Ising model on the triangular lattice, with J₁, J₃, W₁, W₂ and h

The infinite triangular lattice consists of the integer points (x, y), with metric R² = x² + xy + y². Each site has a spin σ = ±1, and H = Σ J σᵢσⱼ + Σ W σᵢσⱼσₖ − Σ h σᵢ, counting each pair once, with couplings labelled by symmetry class. W₁ acts on every image of the equilateral triangle (0,0), (1,0), (0,1) (2 per site). W₂ acts on every image of the triangle (0,0), (1,0), (1,1) (6 per site).

class | R² | example | pairs per site
1 | 1 | (0,0) to (1,0) | 3
3 | 4 | (0,0) to (2,0) | 3

Bound the ground-state energy per site, E₀, for (J₁, J₃, W₁, W₂, h) = (3, −1, 1, −1, 1), (8, 5, −3, −1, 3), (5, 3, −2, 1, 18), (3, 1, −1, 1, 34) and (3, 1, −1, 1, 18).

With spatial averages M = ⟨σ⟩, C = ⟨σᵢσⱼ⟩ and T = ⟨σᵢσⱼσₖ⟩, the energy per site is E = 3J₁C₁ + 3J₃C₃ + 2W₁T₁ + 6W₂T₂ − hM. An inequality that holds in every state of a small cluster can be averaged over all the cluster's symmetry images. That makes it a linear constraint on these moments in any configuration, periodic or not. Below, a, b, c, … are the values on a cluster's sites, in order, and brackets give the classes of their pairs. Each step adds a constraint that the last optimum violates, and minimizes E again. The steps were picked from a wider search, with the final certificate known.

For (3, −1, 1, −1, 1), E = −M + 9C₁ − 3C₃ + 2T₁ − 6T₂. Term by term, E ≥ −21 at the moments (M, C₁, C₃, T₁, T₂) = (1, −1, 1, −1, 1).
On the pair a (0,0), b (1,0) [in class 1], L₁ = ⟨(1−a)(1−b)⟩ = 1 − 2M + C₁ ≥ 0. It was −2 at the last optimum; now linear programming gives E ≥ −20 at (0, −1, 1, −1, 1).
On the equilateral triangle a (0,0), b (1,0), c (0,1) [all pairs in class 1], ⟨(a+b+c)²⟩ = 3 + 6C₁ ≥ 1, as the sum is odd, so L₂ = 1 + 3C₁ ≥ 0. It was −2; now E ≥ −43/3 at (1/3, −1/3, 1, −1, 1).
On (0,0), (1,0), (1,1), add these lines, whose means follow the arrows:
  −(a + c) → −2M
  ab + bc → 2C₁
  −2abc → −2T₂
Over 2³ states the least sum is −2, so L₃ = 1 − M + C₁ − T₂ ≥ 0. It was −2/3; now E ≥ −41/3 at (−1/3, −1/3, 1, −1, 1).
On (0,0), (1,0), (0,1) [all pairs in class 1; abc in T₁], L₄ = ⟨(1+a)(1+b)(1+c)⟩ = 1 + 3M + 3C₁ + T₁ ≥ 0. It was −2; now E ≥ −11 at (0, 0, 1, −1, 1).
On a (0,0), b (1,0), c (2,0), d (0,1), add:
  −ac → −C₃
  abd → T₁
  −bcd → −T₂
Over 2⁴ states the least sum is −1, so L₅ = 1 − C₃ + T₁ − T₂ ≥ 0. It was −2; now E ≥ −29/3 at (−1/3, −1/3, 1, 1, 1).
On the rhombus a (0,0), b (1,0), c (0,1), d (1,1), add:
  −(a + d) → −2M
  2bc + ab + ac + bd + cd → 6C₁
  −(abc + bcd) → −2T₁
  −2(abd + acd) → −4T₂
Over 2⁴ states the least sum is −2, so L₆ = 1 − M + 3C₁ − T₁ − 2T₂ ≥ 0. It was −8/3; now E ≥ −19/3 at (1/3, −1/3, −1/3, −1, 1/3).
The certificate is E + 19/3 = (4/3)L₂ + (1/6)L₄ + 3L₅ + (3/2)L₆ + (1/3)(1 + T₁), in which no term is negative. From above, a search of periodic cells suggests σ = −1 only where x − y ≡ 0 mod 3 (3-site √3×√3 cell). Per cell 6 of 9 and 6 of 9 pairs are antiparallel, which matches the optimum, so E₀ = −19/3.
Relative to the ordering energy (a uniformly random configuration’s energy minus this one’s), 19/3, the gap went 232%, 216%, 126%, 116%, 74%, 53%, 0, and dropping one constraint reopens it to 6.6% (L₂), 11% (L₄), 74% (L₅) or 53% (L₆). For general couplings the multipliers are (3J₁ − 6J₃ + 12W₂ + h)/3 on L₂, (3J₃ − 6W₂ − 2h)/6 on L₄, −3J₃ on L₅, (3J₃ − 6W₂)/2 on L₆ and (12J₃ + 6W₁ − 6W₂ + h)/3 on (1 + T₁). Varying W₂ alone, the proof holds for −4/3 ≤ W₂ ≤ −5/6. Above −5/6 the structure is beaten by σ = −1 only where y ≡ 0 mod 2 (2-site cell), with moments (0, −1/3, 1, 0, 0).

For (8, 5, −3, −1, 3), E = −3M + 24C₁ + 15C₃ − 6T₁ − 6T₂. With L₁ to L₆, E ≥ −26 at (1/3, −1/3, −1, 1, −2/3).
On (0,0), (2,0), (0,2) [all pairs in class 3], (a+b+c)² ≥ 1 gives L₇ = 1 + 3C₃ ≥ 0. It was −2; now E ≥ −16 at (1/3, −1/3, −1/3, 1, −2/3).
The certificate is E + 16 = 5L₂ + 3L₆ + 5L₇ + 3(1 − T₁). Take σ = +1 only where x − y ≡ 0 mod 3 (3-site √3×√3 cell). Per cell 6 of 9 and 6 of 9 pairs are antiparallel, and the moments are (−1/3, −1/3, −1/3, 1, −1/3), so E₀ = −16.
Relative to the ordering energy, 16, the gap went 63%, 0, and dropping one constraint reopens it to 31% (L₂), 50% (L₆) or 63% (L₇). The simpler choice of σ = −1 only where y ≡ 0 mod 2 (2-site cell) has moments (0, −1/3, 1, 0, 0), so the certificate's nonzero terms are L₇ = 4 and 1 − T₁ = 1, and it lies 5·4 + 3·1 = 23 above the lower bound.

For (5, 3, −2, 1, 18), E = −18M + 15C₁ + 9C₃ − 4T₁ + 6T₂. With L₁ to L₇, E ≥ −24 at (1/3, −1/3, −1/3, 1, −1).
On the sites of L₄, L₈ = ⟨(1−a)(1−b)(1−c)⟩ = 1 − 3M + 3C₁ − T₁ ≥ 0. It was −2; now E ≥ −16 at (1, 1, −1/3, 1, −1).
On (0,0), (2,0) [in class 3], L₉ = ⟨(1−a)(1−b)⟩ = 1 − 2M + C₃ ≥ 0. It was −4/3, but (1/3, −1/3, −1/3, −1, −1) still reaches −16.
On a (0,0), b (2,0), c (0,1), d (1,1), add:
  ab → C₃
  acd + bcd → 2T₂
Over 2⁴ states the least sum is −1, so L₁₀ = 1 + C₃ + 2T₂ ≥ 0. It was −4/3; now E ≥ −12 at (1/3, −1/3, −1/3, −1, −1/3).
On a (0,0), b (1,0), c (2,0), d (0,1), e (1,1), add:
  −(a + c) → −2M
  2ac → 2C₃
  abd + bce → 2T₁
  abe + ade + bcd + cde → 4T₂
Over 2⁵ states the least sum is −2, so L₁₁ = 1 − M + C₃ + T₁ + 2T₂ ≥ 0. It was −4/3; now E ≥ −32/3 at (1/3, 1/9, −1/3, 1/3, −1/3).
On the sites of L₆, add:
  −(a + d) → −2M
  2bc − (ab + ac + bd + cd) → −2C₁
  −(abc + bcd) → −2T₁
  2(abd + acd) → 4T₂
Over 2⁴ states the least sum is −2, so L₁₂ = 1 − M − C₁ − T₁ + 2T₂ ≥ 0. It was −4/9; now E ≥ −52/5 at (1/5, −1/15, −1/3, 1/5, −1/3).
The certificate is E + 52/5 = (11/5)L₇ + (26/5)L₈ + (3/5)L₁₀ + (9/5)L₁₁ + (3/5)L₁₂. Take σ = −1 only where x − y ≡ 0, 1 mod 5 (5-site cell). Per cell 8 of 15 and 10 of 15 pairs are antiparallel, which matches the optimum, so E₀ = −52/5.
Relative to the ordering energy, 52/5, the gap went 131%, 54%, 54%, 15%, 2.6%, 0, and dropping one constraint reopens it to 35% (L₇), 67% (L₈), 2.6% (L₁₀), 15% (L₁₁) or 2.6% (L₁₂). For general couplings the multipliers are (10J₃ + h − 4J₁ − 2W₁ − 10W₂)/10 on L₇, (6J₁ − 2W₁ + h)/10 on L₈, (18J₁ − 6W₁ + 30W₂ − 7h)/10 on L₁₀, (6W₁ + 2h − 3J₁)/5 on L₁₁ and (3h − 12J₁ − 6W₁)/10 on L₁₂. Varying h alone, the proof holds for 16 ≤ h ≤ 132/7.

For (3, 1, −1, 1, 34), E = −34M + 9C₁ + 3C₃ − 2T₁ + 6T₂. With L₁ to L₁₂, E ≥ −58/3 at (7/9, 5/9, 5/9, −5/9, −1/9).
On the sites of L₃, add:
  −(a + c) → −2M
  −(ab + bc) → −2C₁
  2abc → 2T₂
Over 2³ states the least sum is −2, so L₁₃ = 1 − M − C₁ + T₂ ≥ 0. It was −4/9; now E ≥ −94/5 at (3/5, 1/5, 1/5, −1/5, −1/5).
On a (0,0), b (1,0), c (2,0), d (0,1), e (1,1), f (0,2), add:
  −3(a + c + f) → −9M
  −(bd + be + de) → −3C₁
  2(ac + af + cf) → 6C₃
  abd + bce + def → 3T₁
  abe + ade + bcd + bdf + bef + cde → 6T₂
Over 2⁶ states the least sum is −5, so L₁₄ = 5 − 9M − 3C₁ + 6C₃ + 3T₁ + 6T₂ ≥ 0. It was −8/5; now E ≥ −56/3 at (2/3, 1/3, 1/3, 0, 0).
On the centred hexagon a (1,0), b (2,0), c (0,1), d (1,1), e (2,1), f (0,2), g (1,2), add:
  2d − 4(a + b + c + e + f + g) → −22M
  −(ab + ac + be + cf + eg + fg) − 2(ad + bd + cd + de + df + dg) → −18C₁
  4(ag + bf + ce) → 12C₃
  abd + acd + bde + cdf + deg + dfg → 6T₁
  2(abc + abe + acf + ade + adf + bcd + bdg + beg + cdg + cfg + def + efg) → 24T₂
Over 2⁷ states the least sum is −14, so L₁₅ = 7 − 11M − 9C₁ + 6C₃ + 3T₁ + 12T₂ ≥ 0. It was −4/3; now E ≥ −130/7 at (5/7, 3/7, 3/7, 1/7, 1/7).
The certificate is E + 130/7 = (88/7)L₁ + (18/7)L₉ + (31/14)L₁₂ + (5/7)L₁₃ + (1/14)L₁₅. Take σ = −1 only where 2x − y ≡ 0 mod 7 (7-site √7×√7 cell). Per cell 6 of 21 and 6 of 21 pairs are antiparallel, which matches the optimum, so E₀ = −130/7.
Relative to the ordering energy, 130/7, the gap went 4.1%, 1.2%, 0.51%, 0, and dropping one constraint reopens it to 8.8% (L₁), 18% (L₉), 0.96% (L₁₃) or 0.51% (L₁₅). Dropping just L₁₂ costs nothing. As M = 5/7 − (3/14)L₁ − (3/14)L₉ + (3/28)L₁₂ − (9/14)L₁₃ + (1/28)L₁₅, any configuration within ε of E₀ has 5/7 − (9/10)ε ≤ M ≤ 5/7 + (1/2)ε.

For (3, 1, −1, 1, 18), E = −18M + 9C₁ + 3C₃ − 2T₁ + 6T₂. With L₁ to L₁₅, E ≥ −8 at (1/2, 0, 1/3, −1/2, −1/6).
The certificate is E + 8 = (3/4)L₁ + (31/8)L₈ + (3/4)L₁₁ + (3/8)L₁₅. Take σ = −1 only at (0,0), with periods (2,0), (0,2) (4-site 2×2 cell). Per cell 6 of 12 and 0 of 12 pairs are antiparallel, and the moments are (1/2, 0, 1, −1/2, −1/2), so E₀ = −8.
Relative to the ordering energy, 8, dropping one constraint reopens the gap to 1.1% (L₁), 58% (L₈), 8.3% (L₁₁) or 8.3% (L₁₅). The simpler choice of σ = −1 only where x − y ≡ 0 mod 3 (3-site √3×√3 cell) has moments (1/3, −1/3, −1/3, −1, 1/3), so the certificate's nonzero term is L₁₅ = 16/3, and it lies (3/8)·(16/3) = 2 above the lower bound.

The searches whose results were kept took 1 s.